Choosing N-representability conditions beyond P, Q and G: the valence electrons of VH₃⁻ with its V–H4 bond stretched to 2.40 Å

VH₃⁻, trigonal planar at the metal, with its V–H4 bond stretched from 1.68 to 2.40 Å. It lies in the yz plane. Bond lengths in Å: V–H2, V–H3 1.68. We keep 9 electrons in 9 localized ROHF/def2-SVP orbitals of the doublet, and freeze the other 18. Filled in the mean field: 1 = σ(V–H2), 2 = σ(V–H3), 3 = d(V), 4 = σ(V–H4). Half filled: 5 = dxy(V). Empty: 6 = d′(V), 7 = dxz(V), 8 = s(V) − s(H2) − s(H3) − s(H4), 9 = dyz(V).

H = Σ h_pq E_pq + ½ Σ (pq|rs)(E_pq E_rs − δ_qr E_ps), where E_pq = a_p†a_q + b_p†b_q, and a and b annihilate up and down electrons. Our bounds are for this finite model, defined by these rounded integrals, with h_pq = h_qp, (pq|rs) = (qp|rs) = (rs|pq) and all others zero. Repulsion integrals under 15 were replaced by their mean field. All energies are in millihartree.
h11 = −2430, h22 = −2430, h33 = −3206, h44 = −1946, h55 = −3279, h66 = −3151, h77 = −3219, h88 = −1929, h99 = −3149, h12 = −23, h13 = −35, h14 = −15, h16 = 119, h18 = 33, h19 = −203, h23 = −35, h24 = −15, h26 = 119, h28 = 33, h29 = 203, h34 = −42, h36 = −17, h38 = −125, h46 = −68, h48 = −47, h68 = 281
(11|11) = 540, (11|22) = 196, (11|33) = 315, (11|44) = 163, (11|55) = 327, (11|66) = 320, (11|77) = 314, (11|88) = 276, (11|99) = 331, (22|22) = 540, (22|33) = 315, (22|44) = 163, (22|55) = 327, (22|66) = 320, (22|77) = 314, (22|88) = 276, (22|99) = 331, (33|33) = 683, (33|44) = 237, (33|55) = 650, (33|66) = 605, (33|77) = 655, (33|88) = 315, (33|99) = 627, (44|44) = 464, (44|55) = 231, (44|66) = 238, (44|77) = 239, (44|88) = 254, (44|99) = 239, (55|55) = 731, (55|66) = 645, (55|77) = 653, (55|88) = 321, (55|99) = 646, (66|66) = 632, (66|77) = 605, (66|88) = 314, (66|99) = 613, (77|77) = 685, (77|88) = 315, (77|99) = 624, (88|88) = 269, (88|99) = 319, (99|99) = 669
(18|18) = 42, (19|19) = 23, (28|28) = 42, (29|29) = 23, (35|35) = 30, (36|36) = 31, (39|39) = 22, (48|48) = 44, (56|56) = 16, (57|57) = 27, (59|59) = 26, (67|67) = 31, (68|68) = 27, (69|69) = 18, (79|79) = 25
(11|18) = −91, (11|19) = −28, (11|29) = −22, (11|48) = 17, (11|68) = −33, (11|89) = 24, (22|19) = 22, (22|28) = −91, (22|29) = 28, (22|48) = 17, (22|68) = −33, (22|89) = −24, (33|13) = 19, (33|16) = −36, (33|18) = 19, (33|19) = 62, (33|23) = 19, (33|26) = −36, (33|28) = 19, (33|29) = −62, (33|36) = 17, (33|38) = 64, (33|46) = 34, (33|48) = 21, (33|68) = −79, (44|34) = 17, (44|46) = −36, (44|48) = −85, (44|68) = 19, (55|13) = 15, (55|16) = −47, (55|18) = 20, (55|19) = 62, (55|23) = 15, (55|26) = −47, (55|28) = 20, (55|29) = −62, (55|38) = 60, (55|46) = 36, (55|48) = 21, (55|68) = −95, (66|16) = −44, (66|18) = 18, (66|19) = 58, (66|26) = −44, (66|28) = 18, (66|29) = −58, (66|36) = 17, (66|38) = 52, (66|46) = 34, (66|48) = 15, (66|68) = −88, (77|13) = 18, (77|16) = −36, (77|18) = 20, (77|19) = 62, (77|23) = 18, (77|26) = −36, (77|28) = 20, (77|29) = −62, (77|38) = 62, (77|46) = 34, (77|48) = 21, (77|68) = −79, (88|68) = −21, (99|13) = 15, (99|16) = −42, (99|19) = 64, (99|23) = 15, (99|26) = −42, (99|29) = −64, (99|36) = 31, (99|38) = 55, (99|46) = 33, (99|48) = 21, (99|68) = −85
(18|19) = 20, (28|29) = −20, (46|48) = 20

How cheaply can we bound the energy E of the lowest doublet to within 4? The variational 2-RDM (two-electron reduced density matrix) lower bound, or bootstrap, is a semidefinite program. Its unknowns are the one- and two-body moments (expectation values), and it minimizes ⟨H⟩ under conditions that the true state meets. The moments that it finds, the minimizer, need not be those of any state. They can be taken real, and averaged over spin rotations and the changes of orbitals' signs that leave H unchanged. For an open shell, averaging over rotations makes the program smaller but the bound weaker. We start with the sum rules ⟨N⟩ = 9, ⟨E_pq N⟩ = 9⟨E_pq⟩ and ⟨S²⟩ = ¾, and with ⟨O†O⟩ ≥ 0 for every O that removes two electrons (the P condition), adds two (Q) or moves one (G). At each step we try further conditions, going on to larger ones, up to a limit, if none gains much. We shortlist them by their results, and from that list keep the cheapest that meets the target, or else the cheapest that gains at least two thirds as much as the best.

For orbital 1, say, α1 = a1†a1, β1 = b1†b1, α1′ = 1 − α1, n1 = E11, m1 = 2 − n1, q1 = n1 − 1, S1 is its spin, and s1 and d1 project on single and double occupation. A configuration lists the number of electrons in each orbital. The upper bound comes from a truncated configuration-interaction (CI) trial state, here CI in the configurations 221210100, 220211100, 222110100, 221010120, 212210100, 122210100, 221011110, 201210120, 021210120, 201210111, 021210111 and 221111100, at −12531.11. Its main configurations, with their weights rounded down, are 221210100 93.0%, 220211100 5.5%, 222110100 0.39%, 221010120 0.20%, 212210100 0.15%, 122210100 0.15%. We build several such states with the help of full CI, which is affordable here, and pick one with a small error. Full CI also guides the search, by showing how much is left to gain. Numbers are computed in floating point unless they are called proved. Proved bounds are rounded outwards. Unproved energies and gains can be off by 1 in their last digit, as we round them so that they add up. Working uses the printed numbers, an expectation value given without working uses the unrounded moments, and a 0 may be a small number rounded.

Step 1. P, Q and G give −12564.21, which leaves a gap of 33.10. We show a few of the moments, rounded, in units of 10⁻³. We mostly pick ones that differ a lot from the trial state's, or that a test below depends on.
moment | meaning | trial state | minimizer
d8 | orbital 8 doubly occupied | 4 | 27
s3 | d(V) singly occupied | 938 | 367
s7 | dxz(V) singly occupied | 1000 | 409
S3·S7 | spin correlation of d(V) and dxz(V) | −702 | −160
S5·S8 | spin correlation of dxy(V) and orbital 8 | 0 | −45
E86 | an electron from d′(V) to orbital 8 | 2 | 21
E67² | a pair from dxz(V) to d′(V) | 0 | −432
Against the trial state, the minimizer changes the terms of H that move no electrons by +84.2. Among the others, it saves most on moving a pair from dxz(V) to d′(V) (−13.4), then an electron from d′(V) to orbital 8 (−8.9), then a pair from dxy(V) to dxz(V) (−8.9).

Erdahl's T1 condition is ⟨O†O + OO†⟩ ≥ 0 for any sum O of products of three annihilators. The three-body terms cancel. T2 is like T1, but for products of a creator followed by two annihilators. The negative eigenvalues of the whole T1 matrix, over spin orbitals, add up to −1703 in those units, with most weight on products of the orbitals 377 (10%), 456 (6%), 357 (6%) and 347 (4%). Those of T2 add up to −6555, led by 6†37 (5%), 5†37 (4%), 3†56 (2%) and 7†57 (2%).

To find the numbered tests, we scan thousands of simple inequalities at the minimizer, and pick a few that it breaks, favouring short ones with a large estimated gain.

(1) An odd number of electrons in dxy(V) leaves a net spin. With Y = q5 and T = S5 + 2 S8, Y + 2Tz is odd, so its square is at least 1, and averaging over rotations gives 3Y² + 4T² ≥ 3.
⟨Y²⟩ = ⟨1 − s5⟩ = 1000 − 614 = 386
⟨T²⟩ = ⟨¾ s5 + 3 s8 + 4 S5·S8⟩ = ¾(614) + 3(13) + 4(−45) = 319.5
⟨3Y² + 4T² − 3⟩ = 3(386) + 4(319.5) − 3000 = −564, which is impossible. The trial state gives 28.1.

(2) The spin of orbital 8 can't pair fully with dxy(V) and d′(V) at once. They have spin j ≤ 1, and its product with a spin ½ is at least −(j + 1)/2. So S8·(S5 + S6) ≥ −s8.
⟨s8 + S5·S8 + S6·S8⟩ = 13 + (−45) + (−8) = −40, which is impossible. The trial state gives 1.5.

T2′ extends T2 by letting each of its two squares add its own single annihilators, on any of the same orbitals, to O. Three sets in braces give the orbitals for each of O's three factors. Doublet or quartet limits O to that spin. We can ask that a few orbitals have a positive reduced density matrix, with only the electron numbers and spins that the other orbitals can complete. Its higher moments are new unknowns, shared with any other condition on those orbitals.
A condition's cost is its number of Lagrange multipliers: one for an equation or inequality, and r(r + 1)/2 for each spin block with r rows, which makes 10044 for P, Q and G. Its least eigenvalue is that of its matrix at the current minimizer, in the moments' units, with a row for each distinct product of operators. Its gain is the rise in the bound when we add it and solve again. A density matrix has a row for each allowed state. Higher moments are chosen to make the least eigenvalue as large as possible, even where kept conditions share them.
To search for good orbitals for a type of condition, we estimate the gains of many choices, solve with up to three of the most promising, and list the best. Other candidates may just take the orbitals of a numbered test. In all we solve with 10 conditions, and list 7.
condition | cost | least eigenvalue | gain
(1) alone | 1 | – | 0.74
density matrix of {5,8} | 15 | −5.8 | 0.74
density matrix of {5,6,8} | 105 | −1.6 | 0.93
(2) for every choice of orbitals | 252 | – | 2.67
T2′ on {3,5,7}†{5,7}{3,5,7} | 510 | −158 | 5.93
doublet T1 on {2,3,5}{5,6,7}{3,5,6,7} | 561 | −102 | 4.71
T1 on {1,3,7}{5,6,7}{2,3,4,5,6} | 2562 | −109 | 6.01
We keep T2′ on {3,5,7}†{5,7}{3,5,7}, and the gap falls to 27.17.

Step 2.
moment | meaning | trial state | minimizer
d8 | orbital 8 doubly occupied | 4 | 27
s7 | dxz(V) singly occupied | 1000 | 357
S3·S7 | spin correlation of d(V) and dxz(V) | −702 | −76
S5·S8 | spin correlation of dxy(V) and orbital 8 | 0 | −38
E67² | a pair from dxz(V) to d′(V) | 0 | −430

The negative eigenvalues of T1 add up to −1334, led by 377 (7%), 347 (7%), 168 (5%) and 268 (5%). Those of T2 add up to −5330, led by 6†37 (5%), 6†67 (2%), 3†56 (2%) and 8†58 (2%).

(3) While orbital 8 holds one electron, the other orbitals have spin 0 or 1, to make ½ in all. Then S8·S = ½(S² + S8² − (S − S8)²) is ¾ or −¼. So S8·S ≥ −¼ s8.
⟨S8·S⟩ = ⟨¾ s8 + S1·S8 + S2·S8 + S3·S8 + S4·S8 + S5·S8 + S6·S8 + S7·S8 + S8·S9⟩ = ¾(13) + 2 + 2 + (−21) + 4 + (−38) + (−9) + (−3) + (−2) ≈ −55
⟨¼ s8 + S8·S⟩ = ¼(13) + (−55) ≈ −52, which is impossible. The trial state gives 0.6.

(4) W = 3 S5·S8 + 2 S3·S8 vanishes unless orbital 8 has an unpaired electron. If only orbital 5 has one too, W ≥ −9/4, and if only 3 has, W ≥ −3/2. If both have, W is 5/4 in the quartet and −5/4 ± ½√7 in the doublets. So, rounding down, W ≥ −(21/8) s8.
⟨(21/8) s8 + 3 S5·S8 + 2 S3·S8⟩ = (21/8)(13) + 3(−38) + 2(−21) ≈ −122, which is impossible. The trial state gives 6.3.

Braces limit O to some orbitals.
We solve with 11 conditions, and list 8.
condition | cost | least eigenvalue | gain
(3) alone | 1 | – | 1.13
(3) for every choice of orbitals | 9 | – | 4.48
density matrix of {3,5,8} | 105 | −1.8 | 0.88
(4) for every choice of orbitals | 504 | – | 1.63
T1 on {3,4,5,6,7} | 875 | −58 | 1.88
quartet T2 on {3,4,6,7,8} | 1275 | −33 | 2.73
T1 on {8,9}{3,4,6,8}{1,2,3,6,8} | 1872 | −16 | 4.44
T1 on {1,3,7}{5,6,7}{2,3,4,5,6} | 2562 | −60 | 1.99
We keep (3) for every choice of orbitals, and the gap falls to 22.69.

Step 3.
moment | meaning | trial state | minimizer
s7 | dxz(V) singly occupied | 1000 | 280
q3q7 | excess electrons in d(V) times excess electrons in dxz(V) | 0 | −510
S3·S7 | spin correlation of d(V) and dxz(V) | −702 | −131
E67² | a pair from dxz(V) to d′(V) | 0 | −495
E75² | a pair from dxy(V) to dxz(V) | 0 | −301

The negative eigenvalues of T1 add up to −993, led by 377 (11%), 168 (6%), 268 (6%) and 347 (4%). Those of T2 add up to −4553, led by 6†37 (8%), 6†67 (3%), 7†36 (2%) and 7†67 (2%).

(5) This tests the amplitude for moving a pair from dxz(V) to d′(V) with the T2′ operators u = a6†a3a7, v = b7†a3b6, w = β3′a7 and x = β6a7, writing (u,v) for ⟨u†v + vu†⟩.
(u,u) = ⟨α3α6′α7 + α3′α6α7′⟩ = ⟨¼ + ¼ q3 + ¼ q7 − ¼ q3n6 + ¼ q3q7 − ¼ n6q7 − ⅓ S3·S6 + ⅓ S3·S7 − ⅓ S6·S7⟩ = 250 + ¼(−364) + ¼(121) − ¼(−198) + ¼(−510) − ¼(−86) − ⅓(23) + ⅓(−131) − ⅓(0) ≈ 81
(v,v) = ⟨α3β6β7′ + α3′β6′β7⟩ = ⟨¼ − ¼ q3 + ¼ q7 + ¼ q3n6 − ¼ q3q7 − ¼ n6q7 − ⅓ S3·S6 + ⅓ S3·S7 − ⅓ S6·S7⟩ = 250 − ¼(−364) + ¼(121) + ¼(−198) − ¼(−510) − ¼(−86) − ⅓(23) + ⅓(−131) − ⅓(0) ≈ 419
(w,w) = ⟨β3′α7 + β3′α7′⟩ = ⟨½ − ½ q3⟩ = 500 − ½(−364) = 682
(x,x) = ⟨β6α7 + β6α7′⟩ = ⟨½ n6⟩ = ½(558) = 279
(u,v) = ⟨a6†b6†b7a7⟩ = ⟨½ E67²⟩ = ½(−495) = −247.5
(u,w) = ⟨a6†a3 − a6†a3β3⟩ = ⟨½ E63m3⟩ = ½(180) = 90
(u,x) = ⟨a6†a3β6⟩ = ⟨½ E63n6⟩ = ½(−37) = −18.5
(v,w) = 0
(v,x) = ⟨a3†b6†b7a7⟩ = ⟨½ E37E67⟩ = ½(−24) = −12
(w,x) = ⟨β6 − β3β6⟩ = ⟨¼ n6 − ¼ q3n6 − ⅓ S3·S6⟩ = ¼(558) − ¼(−198) − ⅓(23) ≈ 181
For O = 6u + 3v − w + x, (O,O) = 36(81) + 9(419) + 682 + 279 + 36(−247.5) − 12(90) + 12(−18.5) − 6(0) + 6(−12) − 2(181) = −2998, which is impossible. The trial state gives 534. Mixing in 2998/3532 ≈ 85% of the trial state would repair it, so alone it can close at most that much of the gap.

We solve with 8 conditions, and list 6.
condition | cost | least eigenvalue | gain
(5) alone | 1 | – | 2.59
T2′ on {3,6,7} | 606 | −163 | 4.54
T1 on {2,3,5,6,7} | 875 | −69 | 2.14
quartet T2 on {3,4,6,7,8} | 1275 | −56 | 2.56
T1 on {8,9}{3,4,6,8}{1,2,3,6,8} | 1872 | −12 | 3.43
T1 on {1,2,6}{4,8,9}{3,4,6,8} | 1953 | −12 | 3.63
We keep T2′ on {3,6,7}, and the gap falls to 18.15.

Step 4.
moment | meaning | trial state | minimizer
d8 | orbital 8 doubly occupied | 4 | 22
s7 | dxz(V) singly occupied | 1000 | 197
S3·S7 | spin correlation of d(V) and dxz(V) | −702 | −53
E53² | a pair from d(V) to dxy(V) | 0 | −236
E67² | a pair from dxz(V) to d′(V) | 0 | −370
Against the trial state, the minimizer changes the terms of H that move no electrons by +95.9. Among the others, it saves most on moving a pair from dxz(V) to d′(V) (−11.5), then a pair from dxy(V) to dxz(V) (−9.7), then a pair from d(V) to dxy(V) (−7.1).

The negative eigenvalues of T1 add up to −924, led by 377 (7%), 348 (5%), 168 (5%) and 268 (5%). Those of T2 add up to −3525, led by 9†37 (3%), 7†18 (3%), 7†28 (3%) and 6†37 (2%).

(6) The spin of d(V) can couple to orbital 8 only while that holds one electron, and S3·S8 is −¾ in a singlet and ¼ in a triplet. So S3·S8 ≥ −¾ s8.
⟨¾ s8 + S3·S8⟩ = ¾(8) + (−13) = −7, which is impossible. The trial state gives 1.8. So alone it can close at most 7/8.8 ≈ 80% of the gap.

(7) An orbital that is empty or doubly occupied acts as a spin ½ (Anderson's pseudospin), which adding a pair flips. W = ¼[(n3 − 1)(n5 − 1) − (E35² + E53²)] is a product of the pseudospins of d(V) and dxy(V). It is ¼ or −¾ if neither is singly occupied, and otherwise 0. So W ≤ ¼(1 − s5).
⟨¼(1 − s5) − W⟩ = ⟨¼ − ¼ s5 − ¼ q3q5 + ½ E53²⟩ = 250 − ¼(446) − ¼(128) + ½(−236) = −11.5, which is impossible. The trial state gives 0.

We solve with 22 conditions, and list 12. From a long list like this one we also drop some at random, but never the best of all.
condition | cost | least eigenvalue | gain
(7) alone | 1 | – | 0.20
(6) alone | 1 | – | 0.16
(6) for every choice of orbitals | 72 | – | 0.17
(7) for every choice of orbitals | 72 | – | 0.20
T1 on {1,2,6}{4,8,9}{3,4,6,8} | 1953 | −11 | 3.01
T1 on {8,9}{1,2,3,6,8}{2,3,4,6,8} | 2278 | −12 | 3.11
T1 on {4,8,9}{1,2,3,8}{1,2,3,4,6,8} | 3625 | −12 | 4.07
doublet T1 on {2,4,8,9}{1,2,3,8,9}{1,4,6,8,9} | 4465 | −13 | 2.92
T2 on {2,3,5,6,7,8}†{3,5,6,7}{3,5,6,7} | 5322 | −63 | 2.13
T1 on {2,4,8,9}{1,2,3,6,8}{1,2,3,4,8,9} | 5446 | −13 | 4.41
quartet T2 on {1,2,3,4,8}†{1,2,3,6,7,9}{2,3,4,6,7,8,9} | 9180 | −13 | 2.87
T1 on {1,2,3,4,5,6,8,9} | 15792 | −17 | 5.30
We keep T1 on {4,8,9}{1,2,3,8}{1,2,3,4,6,8}, and the gap falls to 14.08.

Step 5. The unit is now 10⁻⁴.
moment | meaning | trial state | minimizer
s7 | dxz(V) singly occupied | 10000 | 2314
q3q7 | excess electrons in d(V) times excess electrons in dxz(V) | 0 | −5199
S3·S7 | spin correlation of d(V) and dxz(V) | −7020 | −827
S5·S7 | spin correlation of dxy(V) and dxz(V) | −184 | 294
E67² | a pair from dxz(V) to d′(V) | 0 | −3555

The negative eigenvalues of T1 add up to −3282, led by 377 (14%), 159 (6%), 259 (6%) and 347 (5%). Those of T2 add up to −18084, led by 6†37 (3%), 9†37 (2%), 6†18 (2%) and 6†28 (2%).

(8) Let T = S5 + S6, the spin of dxy(V) and d′(V), and R = S − T. They must couple to spin ½, so T·S = ½(S² + T² − R²) is 0 if T² = 0, and otherwise has these ranges: T² = ¾, −¼ to ¾; T² = 2, −½ to 1. So T² − T·S ≥ 0.
⟨T·R⟩ = ⟨S1·S5 + S2·S5 + S3·S5 + S4·S5 + S5·S7 + S5·S8 + S5·S9 + S1·S6 + S2·S6 + S3·S6 + S4·S6 + S6·S7 + S6·S8 + S6·S9⟩ = 15 + 15 + 439 + (−2) + 294 + 0 + 1 + (−36) + (−36) + 49 + (−120) + 32 + (−44) + (−9) = 598
With T·S = T² + T·R, ⟨T² − T·S⟩ = ⟨−T·R⟩ = −598, which is impossible. The trial state gives 359. So alone it can close at most 598/957 ≈ 62% of the gap.

(9) An odd number of electrons in d(V), dxy(V), d′(V) and dxz(V) leaves a net spin. With Y = q3 + q5 + n6 + q7 and T = S3 − S5 − S6 + S7, Y + 2Tz is odd, so 3Y² + 4T² ≥ 3.
⟨Y²⟩ = ⟨3 + n6 − s3 − s5 + 2 d6 − s7 + 2 q3q5 + 2 q3n6 + 2 q3q7 + 2 q5n6 + 2 q5q7 + 2 n6q7⟩ = 1435
⟨T²⟩ = ⟨¾ s3 + ¾ s5 + ¾ s6 + ¾ s7 − 2 S3·S5 − 2 S3·S6 + 2 S3·S7 + 2 S5·S6 − 2 S5·S7 − 2 S6·S7⟩ = 5002
⟨3Y² + 4T² − 3⟩ = 3(1435) + 4(5002) − 30000 = −5687, which is impossible. The trial state gives 6132. So alone it can close at most 5687/11819 ≈ 48% of the gap.

We solve with 10 conditions, and list 8.
condition | cost | least eigenvalue | gain
(9) alone | 1 | – | 0.28
(8) alone | 1 | – | 0.49
(8) for every choice of orbitals | 36 | – | 0.84
density matrix of {3,5,6,7} | 945 | −15 | 5.00
T1 on {2,3,5,6,7,9} | 2695 | −247 | 0.47
quartet T1 | 3570 | −58 | 0.32
quartet T2 on {1,2,3,6,8,9} | 4095 | −78 | 1.60
T1 on {1,2,3,4,5,6,8,9} | 15792 | −79 | 1.23
We keep the density matrix of {3,5,6,7}, and the gap falls to 9.08.

Step 6.
moment | meaning | trial state | minimizer
s3 | d(V) singly occupied | 9377 | 7948
s5 | dxy(V) singly occupied | 10000 | 9148
s7 | dxz(V) singly occupied | 10000 | 8576
E83 | an electron from d(V) to orbital 8 | 0 | 75
E86 | an electron from d′(V) to orbital 8 | 21 | 147

The negative eigenvalues of T1 add up to −1969, led by 347 (7%), 159 (6%), 259 (6%) and 478 (5%). Those of T2 add up to −9678, led by 4†34 (2%), 1†13 (2%), 2†23 (2%) and 8†38 (2%).

We solve with 8 conditions, and list 7.
condition | cost | least eigenvalue | gain
T1 on {1,2,3,4,6,8} | 2695 | −33 | 0.18
quartet T2 on {1,2,3,6,8,9} | 4095 | −42 | 0.95
doublet T1 on {1,2,3,4,6,8}{1,2,4,5,6,9}{1,3,5,6,8,9} | 13203 | −97 | 0.64
T1 on {2,3,5,6,8,9}{1,2,4,5,6,8,9}{1,3,4,5,6,8,9} | 15457 | −97 | 0.82
T2′ on {1,2,3,4,6,8} | 30201 | −112 | 2.96
all of T1 | 32490 | −103 | 1.21
T2′ on {1,2,4,6,8}†{1,2,3,4,6,8,9}{1,2,3,4,6,8,9} | 39235 | −108 | 4.20
We keep T2′ on {1,2,3,4,6,8}, and the gap falls to 6.12.

Step 7.
moment | meaning | trial state | minimizer
s3 | d(V) singly occupied | 9377 | 8495
s5 | dxy(V) singly occupied | 10000 | 9420
s7 | dxz(V) singly occupied | 10000 | 9156
E91 | an electron from σ(V–H2) to dyz(V) | 0 | 269
E92 | an electron from σ(V–H3) to dyz(V) | 0 | −269
Against the trial state, the minimizer changes the terms of H that move no electrons by +23.2. Among the others, it saves most on moving an electron from σ(V–H2) to dyz(V) (−2.1), then an electron from σ(V–H3) to dyz(V) (−2.1), then an electron from d′(V) to orbital 8 (−2.0).

The negative eigenvalues of T1 add up to −910, led by 159 (8%), 259 (8%), 347 (6%) and 158 (4%). Those of T2 add up to −4963, led by 9†37 (2%), 8†38 (2%), 8†37 (2%) and 3†39 (2%).

condition | cost | least eigenvalue | gain
T2′ on {1,2,4,9}†{1,2,6,9}{1,2,3,8,9} | 11187 | −29 | 0.20
doublet T1 | 28920 | −57 | 0.28
all of T1 | 32490 | −57 | 0.37
T2′ on {1,2,4,6,8}†{1,2,3,4,6,8,9}{1,2,3,4,6,8,9} | 39235 | −34 | 1.34
We keep T2′ on {1,2,4,6,8}†{1,2,3,4,6,8,9}{1,2,3,4,6,8,9}, and the gap falls to 4.78.

Step 8.
moment | meaning | trial state | minimizer
s3 | d(V) singly occupied | 9377 | 8447
s5 | dxy(V) singly occupied | 10000 | 9457
s7 | dxz(V) singly occupied | 10000 | 9103
E83 | an electron from d(V) to orbital 8 | 0 | 33
E86 | an electron from d′(V) to orbital 8 | 21 | 145

The negative eigenvalues of T1 add up to −664, led by 159 (8%), 259 (8%), 347 (8%) and 158 (5%). Those of T2 add up to −3013, led by 9†37 (4%), 8†37 (3%), 8†38 (2%) and 3†37 (2%).

condition | cost | least eigenvalue | gain
doublet T1 on {3,4,6,7,8,9}{1,3,4,6,7,8,9}{2,3,4,6,7,8,9} | 11935 | −21 | 0.03
quartet T2 on {1,2,3,4,6,7,8,9} | 25200 | −44 | 0.10
all of T1 | 32490 | −44 | 0.11
T2′ on {3,6,7,8,9}†{3,7,8,9}{1,2,3,4,6,7,8,9} | 39001 | −52 | 0.13
We keep quartet T2 on {1,2,3,4,6,7,8,9}, and the gap falls to 4.68.

We stop here, at our limit of eight steps.

These eight additions cost 100331, and fall short of the target. Leaving out each addition in turn would lose 0.00, 1.64, 0.00, 0.05, 3.52, 0.08, 1.02 and 0.10. For comparison, P, Q and G would leave 17.44 with all of T1 at a cost of 32490, or 4.10 with all of T2′ at a cost of 332028.

For the member of the multiplet with Sz = S, which S₊ annihilates, instead of the average over rotations, P, Q and G alone would cost 29151 and leave an energy gap of 14.27.

For the conditions that we kept, the Lagrange multipliers write H as a constant plus terms with nonnegative expectation values (a sum-of-squares certificate, too long to print). Rounding them and the trial state, checking in exact arithmetic and rounding the result outwards proves −12535.79 ≤ E ≤ −12531.10.
Evaluating the certificate in the trial state shows where the remaining gap is, rounded so as to add up: 0.19 in P, 0.82 in Q, 0.65 in G, 0.07 in (3) for every choice of orbitals, 0.10 in T1 on {4,8,9}{1,2,3,8}{1,2,3,4,6,8}, 0.29 in the density matrix of {3,5,6,7}, 0.32 in T2′ on {1,2,3,4,6,8}, 2.11 in T2′ on {1,2,4,6,8}†{1,2,3,4,6,8,9}{1,2,3,4,6,8,9} and 0.13 in quartet T2 on {1,2,3,4,6,7,8,9}. The other conditions have under 0.01 each. Full CI gives −12533.56, so 2.45 of the gap is the trial state's own error.